Order of two Bloch levels at k = (1/2, 0, 1/2) in a body-centred tetragonal lattice with space group I4₁/a

A particle in the infinite continuum has H = −∇² + V, with

V = 1.5 C₁ − 0.8 C₂
C₁ = sin(2x + y) sin z − cos(x − 2y) cos z
C₂ = cos 2x cos 2z + cos 2y cos 2z

The coordinates are the phases bᵢ·r of the conventional cell's reciprocal basis, so ∇² = ∂x² + ∂y² + 0.75∂z², with energies in units of ħ²b₁²/2m. Reciprocal vectors G = (h, j, l) have integer entries with h + j + l even, and |G|² = h² + j² + 0.75l².

At Bloch vector k = (1/2, 0, 1/2), sector A is odd under (x, y, z) → (−x, −y, −z). Sector B is even under (−x, −y, −z). Bound their lowest levels, E_A and E_B, and Δ = E_B − E_A.

Bounds and percentage ranges are rounded outwards (lower limits down, upper ones up), and each term in a sum's upper bound is rounded up. Percentages and bounds on Δ come from the printed numbers.

Term by term V ≥ −(1.5×2 + 0.8×2) = −4.6, and subdividing the cell proves V ≥ v = −3.11.

Sector A has symmetrized waves of kinetic energy 0.4375, 1.4375, 1.4375, …, of which 16 are needed.

function | kinetic energy t | mean square
f₁ = sin(x/2 + z/2) | 0.4375 | 1/2
f₂ = sin(3x/2 + y + z/2) | 3.4375 | 1/2
f₃ = sin(3x/2 + 3z/2) | 3.9375 | 1/2
f₄ = sin(x/2 − 2y + z/2) | 4.4375 | 1/2
f₅ = sin(3x/2 + y − 3z/2) | 4.9375 | 1/2
f₆ = sin(x/2 + 2y − 3z/2) | 5.9375 | 1/2
f₇ = sin(x/2 − 2y − 3z/2) | 5.9375 | 1/2
f₈ = sin(3x/2 − 2y − z/2) | 6.4375 | 1/2
f₉ = sin(3x/2 − 5z/2) | 6.9375 | 1/2
f₁₀ = sin(5x/2 + y − z/2) | 7.4375 | 1/2
f₁₁ = sin(5x/2 − 3z/2) | 7.9375 | 1/2
f₁₂ = sin(3x/2 − 2y + 3z/2) | 7.9375 | 1/2
f₁₃ = sin(5x/2 + y + 3z/2) | 8.9375 | 1/2
f₁₄ = sin(x/2 + 2y + 5z/2) | 8.9375 | 1/2
f₁₅ = sin(x/2 − 2y + 5z/2) | 8.9375 | 1/2
f₁₆ = sin(5x/2 + 5z/2) | 10.9375 | 1/2

C₁f₁ = (1/4) f₂ + (1/4) f₄ − (1/4) f₅ + (1/4) f₇ − (1/4) f₈ + (1/4) f₁₀ − (1/4) f₁₂ − (1/4) f₁₃
C₂f₁ = −(1/4) f₃ + (1/4) f₆ + (1/4) f₇ − (1/4) f₉ + (1/4) f₁₁ + (1/4) f₁₄ + (1/4) f₁₅ + (1/4) f₁₆
Vf₁ = 0.375 f₂ + 0.2 f₃ + 0.375 f₄ − 0.375 f₅ − 0.2 f₆ + 0.175 f₇ − 0.375 f₈ + 0.2 f₉ + 0.375 f₁₀ − 0.2 f₁₁ − 0.375 f₁₂ − 0.375 f₁₃ − 0.2 f₁₄ − 0.2 f₁₅ − 0.2 f₁₆

So f₁ has energy θ = 0.4375, and squared couplings (after normalization) w₂ = 0.375² = 0.140625, w₃ = 0.2² = 0.04, w₄ = 0.375² = 0.140625, w₅ = 0.375² = 0.140625, w₆ = 0.2² = 0.04, w₇ = 0.175² = 0.030625, w₈ = 0.375² = 0.140625, w₉ = 0.2² = 0.04, w₁₀ = 0.375² = 0.140625, w₁₁ = 0.2² = 0.04, w₁₂ = 0.375² = 0.140625, w₁₃ = 0.375² = 0.140625, w₁₄ = 0.2² = 0.04, w₁₅ = 0.2² = 0.04 and w₁₆ = 0.2² = 0.04. Orthogonal to f₁, H ≥ t + v ≥ 1.4375 − 3.11 = −1.6725. By the Schur complement, any E below −1.6725 with Σ w/(t + v − E) ≤ θ − E is a lower bound. At E = −1.68 the sum is 0.140625/2.0075 + 0.04/2.5075 + 0.140625/3.0075 + 0.140625/3.5075 + 0.070625/4.5075 + 0.140625/5.0075 + 0.04/5.5075 + 0.140625/6.0075 + 0.180625/6.5075 + 0.220625/7.5075 + 0.04/9.5075 ≤ 0.071 + 0.016 + 0.047 + 0.041 + 0.016 + 0.029 + 0.008 + 0.024 + 0.028 + 0.030 + 0.005 = 0.315, and θ − E = 2.1175, so E_A ≥ −1.68. Temple's inequality gives nothing from f₁, since −1.6725, the bound on the sector's second level, doesn't exceed θ. V averages 0 in f₂, so f₁ + u f₂ has energy (0.4375 + 0.75 u + 3.4375 u²)/(1 + u²), and u = −0.12 gives E_A ≤ 0.40.

Sector B starts at t = 0.4375, 1.4375, 1.4375, …, of which 16 are needed.

function | t | mean square
g₁ = cos(x/2 + z/2) | 0.4375 | 1/2
g₂ = cos(3x/2 + y + z/2) | 3.4375 | 1/2
g₃ = cos(3x/2 + 3z/2) | 3.9375 | 1/2
g₄ = cos(x/2 − 2y + z/2) | 4.4375 | 1/2
g₅ = cos(3x/2 + y − 3z/2) | 4.9375 | 1/2
g₆ = cos(x/2 + 2y − 3z/2) | 5.9375 | 1/2
g₇ = cos(x/2 − 2y − 3z/2) | 5.9375 | 1/2
g₈ = cos(3x/2 − 2y − z/2) | 6.4375 | 1/2
g₉ = cos(3x/2 − 5z/2) | 6.9375 | 1/2
g₁₀ = cos(5x/2 + y − z/2) | 7.4375 | 1/2
g₁₁ = cos(5x/2 − 3z/2) | 7.9375 | 1/2
g₁₂ = cos(3x/2 − 2y + 3z/2) | 7.9375 | 1/2
g₁₃ = cos(5x/2 + y + 3z/2) | 8.9375 | 1/2
g₁₄ = cos(x/2 + 2y + 5z/2) | 8.9375 | 1/2
g₁₅ = cos(x/2 − 2y + 5z/2) | 8.9375 | 1/2
g₁₆ = cos(5x/2 + 5z/2) | 10.9375 | 1/2

C₁g₁ = −(1/4) g₂ − (1/4) g₄ + (1/4) g₅ − (1/4) g₇ − (1/4) g₈ + (1/4) g₁₀ − (1/4) g₁₂ − (1/4) g₁₃
C₂g₁ = (1/4) g₃ + (1/4) g₆ + (1/4) g₇ + (1/4) g₉ + (1/4) g₁₁ + (1/4) g₁₄ + (1/4) g₁₅ + (1/4) g₁₆
Vg₁ = −0.375 g₂ − 0.2 g₃ − 0.375 g₄ + 0.375 g₅ − 0.2 g₆ − 0.575 g₇ − 0.375 g₈ − 0.2 g₉ + 0.375 g₁₀ − 0.2 g₁₁ − 0.375 g₁₂ − 0.375 g₁₃ − 0.2 g₁₄ − 0.2 g₁₅ − 0.2 g₁₆

Here θ = 0.4375, and w₂ = 0.375² = 0.140625, w₃ = 0.2² = 0.04, w₄ = 0.375² = 0.140625, w₅ = 0.375² = 0.140625, w₆ = 0.2² = 0.04, w₇ = 0.575² = 0.330625, w₈ = 0.375² = 0.140625, w₉ = 0.2² = 0.04, w₁₀ = 0.375² = 0.140625, w₁₁ = 0.2² = 0.04, w₁₂ = 0.375² = 0.140625, w₁₃ = 0.375² = 0.140625, w₁₄ = 0.2² = 0.04, w₁₅ = 0.2² = 0.04 and w₁₆ = 0.2² = 0.04. E must stay below 1.4375 − 3.11 = −1.6725. At E = −1.68 the sum is 0.140625/2.0075 + 0.04/2.5075 + 0.140625/3.0075 + 0.140625/3.5075 + 0.370625/4.5075 + 0.140625/5.0075 + 0.04/5.5075 + 0.140625/6.0075 + 0.180625/6.5075 + 0.220625/7.5075 + 0.04/9.5075 ≤ 0.071 + 0.016 + 0.047 + 0.041 + 0.083 + 0.029 + 0.008 + 0.024 + 0.028 + 0.030 + 0.005 = 0.382, and θ − E = 2.1175, so E_B ≥ −1.68. Temple fails, as −1.6725 ≤ θ. V averages 0 in g₇, so g₁ + u g₇ has energy (0.4375 − 1.15 u + 5.9375 u²)/(1 + u²), and u = 0.1 gives E_B ≤ 0.38.

So far −2.08 ≤ Δ ≤ 2.06, which leaves the order open. Now let P project on a sector's n functions of least kinetic energy, listed above or not. Ritz's upper bound ignores the rest. Schur's lower bound keeps the couplings to them, but lowers V to −3.11 among them. Aronszajn's lowers W = V + 3.11 ≥ 0 to WP(PWP)⁻¹PW, and also bounds the second level, which Temple's inequality needs.

sector | n | Ritz (upper) | Schur | Aronszajn | Temple | (upper − best lower)/splitting | time
A | 1 | 0.44 | −1.68 | −1.68 | no bound | 3575% | 4 ms
A | 3 | 0.44 | −1.18 | −1.18 | no bound | 2731% | 5 ms
A | 7 | 0.44 | −0.24 | −0.15 | no bound | 995% | 6 ms
A | 19 | 0.31 | 0.13 | 0.14 | −0.77 | 287% | 10 ms
A | 46 | 0.2044 | 0.2001 | 0.2003 | 0.1437 | 6.9% | 17 ms
A | 105 | 0.20159 | 0.20093 | 0.20095 | 0.18684 | 1.1% | 45 ms
A | 224 | 0.2010304 | 0.2010255 | 0.2010256 | 0.2008421 | 0.0081% | 0.2 s
B | 1 | 0.44 | −1.68 | −1.68 | no bound | 3575% | 3 ms
B | 3 | 0.44 | −1.18 | −1.18 | no bound | 2731% | 4 ms
B | 7 | 0.44 | −0.28 | −0.18 | no bound | 1045% | 4 ms
B | 19 | 0.26 | 0.07 | 0.08 | −1.44 | 303% | 8 ms
B | 46 | 0.1461 | 0.1406 | 0.1409 | 0.0386 | 8.8% | 15 ms
B | 105 | 0.1427 | 0.1415 | 0.1416 | 0.1121 | 1.9% | 43 ms
B | 224 | 0.1417227 | 0.1417162 | 0.1417163 | 0.1413884 | 0.011% | 0.2 s

Hence −0.0593141 ≤ Δ ≤ −0.0593029, and B is lower. The table's percentages take the splitting as 0.0593085. Among all the levels at this k (uncertified), E_A is band 2 and E_B is band 1.

First-order perturbation theory gives Δ = 0, missing the splitting. Second order gives 0.4375 − 0.140625/3 − 0.04/3.5 − 0.140625/4 − 0.140625/4.5 − 0.070625/5.5 − 0.140625/6 − 0.04/6.5 − 0.140625/7 − 0.180625/7.5 − 0.220625/8.5 − 0.04/10.5 ≈ 0.196420 for A, which is provably too low, by about 7.8% of |Δ|. For B it gives 0.4375 − 0.140625/3 − 0.04/3.5 − 0.140625/4 − 0.140625/4.5 − 0.370625/5.5 − 0.140625/6 − 0.04/6.5 − 0.140625/7 − 0.180625/7.5 − 0.220625/8.5 − 0.04/10.5 ≈ 0.141874, which is provably too high, by 0.25% to 0.27% of |Δ|.

Against E_A ≈ 0.201, at n = 7 the Ritz value, 0.438, is 0.237 too high and the Schur bound, −0.238, is 0.439 too low. The omitted part of the state has mean kinetic energy 5.2 and mean potential −0.2 (uncertified), where the bound assumes −3.11. Giving every omitted function the least of their kinetic energies, 3.4375, makes the Schur bound −0.801, which multiplies its error by 2.3. Using the floor −4.6 instead makes the Schur bound −1.327, which multiplies its error by 3.5.